Barta's bound for the XY model on an 8-site fragment of the triangular lattice

For 8 spins 1/2, H = Σ (−SᵢˣSⱼˣ − SᵢʸSⱼʸ) over 9 bonds: 1–2, 1–3, 2–3, 3–5, 4–5, 5–6, 6–7, 6–8, 7–8. Bound the lowest energy E with total Sᶻ = 0, and the step from E to the lowest energy with Sᶻ = 1.

Bounds are rounded outwards (lower ones down, upper ones up) unless marked “about”, and the stars' minima are rounded down. Errors and the step's range come from the printed bounds.

Every exchange element is −1/2, though the graph has odd loops, so E ≥ min Hψ/ψ for any ψ > 0 on the 70 configurations with 4 spins down. If a counts antiparallel bonds, ψ = 1 has Hψ/ψ = −0.5a. As a is at most 7 and averages 9×2×4×4/(8×7) = 36/7, −3.5 ≤ E ≤ −2.571.

Take ψ = tᵃ with t = 1.11. Exchanging an antiparallel bond's spins adds −½t^(the change in a) to the diagonal energy. The worst configuration at each a:
a | configurations | down spins of the worst | Hψ/ψ
7 | 8 | {1,3,4,6} | −½(1 + 3t⁻¹ + 2t⁻² + t⁻⁴) ≥ −2.993
6 | 28 | {1,3,4,7} | −½(t + 4 + t⁻¹) ≥ −3.006
5 | 16 | {1,3,5,6} | −½(t² + 3t + 1) ≥ −2.782
4 | 6 | {3,4,5,6} | −½(4t) ≥ −2.220
3 | 8 | {1,3,4,5} | −½(t⁴ + t + 1) ≥ −1.815
2 | 4 | {1,2,3,4} | −½(t² + 1) ≥ −1.117
So E ≥ −3.006. Raising t worsens the row a = 6, and lowering it a = 7. Numerically, those values of a hold 58% and 18% of the true state's weight.

For comparison, a star of d bonds with Sᶻ = m has its lowest level at −Δ/4 − ½√((d+1)²/4 + (Δ² − 1)m²) if |m| ≤ (d − 1)/2, where Δ = 0 is the zz coupling. Its polarized states, at Δd/4, lie higher. H is half the sum of the stars of 1, 2 and 3 bonds around every site, with the minima −2/4, −½√(1.5² − 1×0.5²) and −4/4, so E ≥ ½(−0.5 − 4×0.708 − 3×1) = −3.166.

The eigenvector certifies −2.84988 ≤ E ≤ −2.84987. Barta's and Rayleigh's bounds, each optimized, with parameters counted after symmetry and errors relative to that upper end:
  tᵃ (1 parameter): −3.006 (5.5%) and −2.793 (2.0%)
  a factor per bond (4 parameters): −2.882 (1.1%) and −2.8484 (0.052%)
  + pairs at distance 2 (6 parameters): −2.8542 (0.15%) and −2.84925 (0.022%)
  + all pairs (6 parameters): −2.8542 (0.15%) and −2.84925 (0.022%)
Rayleigh's best t is about 1.285, and at its unrounded value Barta's bound is about −3.3.

With 3 spins down, such functions give [−2.78, −2.76081]. So by them alone the step lies between −2.78 + 2.84925 = 0.06925 and −2.76081 + 2.8542 = 0.09339. That sector's eigenvector certifies [−2.76157, −2.76156], and the two eigenvectors narrow the difference to [0.0883, 0.08832].